The saturation field of a spin-(1, ½) Heisenberg strip with two sites, one hexagon and two heptagons per cell

Each cell n ∈ ℤ has spins aₙ and bₙ of lengths 1 and ½ (ħ = 1), and

H = H₀ − h Sᶻ_total, with H₀ = Σₙ [−0.5 (aₙ·bₙ₊₁ + bₙ·aₙ₊₂) + aₙ·aₙ₊₂].

Bracket h_sat, the least h at which the polarized state is a ground state.

Bounds are rounded outwards (lower ones down, upper ones up), but values after ≈ are rounded to the nearest. Excesses come from the printed numbers, and the one after “up to” is rounded up.

The polarized state has ⟨H₀⟩ = −2 × 0.5 × 1/2 + 1 = 0.5 per cell. A magnon (one spin lowered by a step) of momentum k costs an eigenvalue of h + T, where the Hermitian matrix T has

T_aa = −1.5 + 2 cos 2k, T_bb = 1, T_ab = −0.25√2 (e^(ik) + e^(−2ik)).

With u = cos k, det(h + T) = h² + 4u²h − 2.5h − u³ + 4u² + 0.75u − 3.75. This is h(h + 1.5) at k = 0 and (h + 1)(h + 0.5) at k = π. Over all k, the largest root in h occurs at k ≈ 0.507π. Below it a magnon lowers the energy, so h_sat ≥ h₁ ≈ 3.55656.

For each spin let ν = s − Sᶻ and β = S⁺/√(2s). Then, summing the quadratic form over sites, H = const + β†(h + T)β + V, with

V = Σₙ [−0.5 [ν(aₙ)ν(bₙ₊₁) + ν(bₙ)ν(aₙ₊₂)] + ν(aₙ)ν(aₙ₊₂) + (h − 1.5) ν(aₙ)(ν(aₙ) − 1)/2].

Magnons attract through ν(aₙ)ν(bₙ₊₁) and ν(bₙ)ν(aₙ₊₂), so h₁ might not suffice.

N magnons that change H₀ by E prove h_sat ≥ −E/N. A site named twice is lowered twice. On Bloch sums of the magnon pairs a₁b₁, a₁a₂, a₁a₄ and a₁a₆ with momentum π, H₀ changes by [[−0.5, 0.25√2, 0, 0], [0.25√2, −5, 2, 0], [0, 2, −3, 2], [0, 0, 2, −3]], with lowest level at most −6.6150, so h_sat ≥ 3.3075, not yet above h₁. Each row below limits the span from the first magnon to the last, in sites ordered a₁, b₁, a₂, …, which cramps the larger N.

N | greatest span | states | momentum | mean span | h_sat ≥ | above h₁?
2 | 48 | 97 | π | 14.8 | 3.5396 | no
3 | 24 | 600 | 0.49π | 14.6 | 3.3677 | no
4 | 12 | 644 | 0 | 8.4 | 2.7883 | no
5 | 8 | 404 | 0.55π | 6.9 | 2.0717 | no
6 | 6 | 144 | 0 | 5.3 | 1.4139 | no

From above, H is the sum of the translates of

K = −(1/2) (a₁·b₂ + b₁·a₃) + a₁·a₃ − h[(1/3) (aᶻ₁ + aᶻ₂ + aᶻ₃) + (1/2) (bᶻ₁ + bᶻ₂)],

whose polarized state lies below all its states with 1, 2, 3 and 4 magnons beyond h ≈ 5.368, 3.897, 2.611 and 1.964 respectively (no larger number needs more than the highest of these), so h_sat ≤ 5.368. Longer runs of sites, and added terms that cancel between translates, give these upper bounds:

best cluster tried of each length | equal shares | best terms added | excess over 3.5565 | time
a₁…a₃ | 5.368 | 3.5578 | 0.037% | 0.1 s
a₁…b₃ | 5.543 | 3.5578 | 0.037% | 0.2 s
b₁…b₄ | 5.682 | 3.5578 | 0.037% | 0.4 s

So 3.5565 ≤ h_sat ≤ 3.5578, which leaves open an excess of up to 0.035% over h₁. The upper bound comes from the row a₁…a₃, by a separate certificate that is not printed.

With coupling g on aₙ·aₙ₊₂:

g | h₁ | reached at | best upper bound on b₁…b₄
0.25 | 0.6918 | k ≈ 0.561π | 0.6919
0.5 | 1.6061 | k ≈ 0.522π | 1.6062
1.5 | 5.5388 | k ≈ 0.503π | 5.5397
2 | 7.5296 | k ≈ 0.502π | 7.5302
3 | 11.5200 | k ≈ 0.501π | 11.5204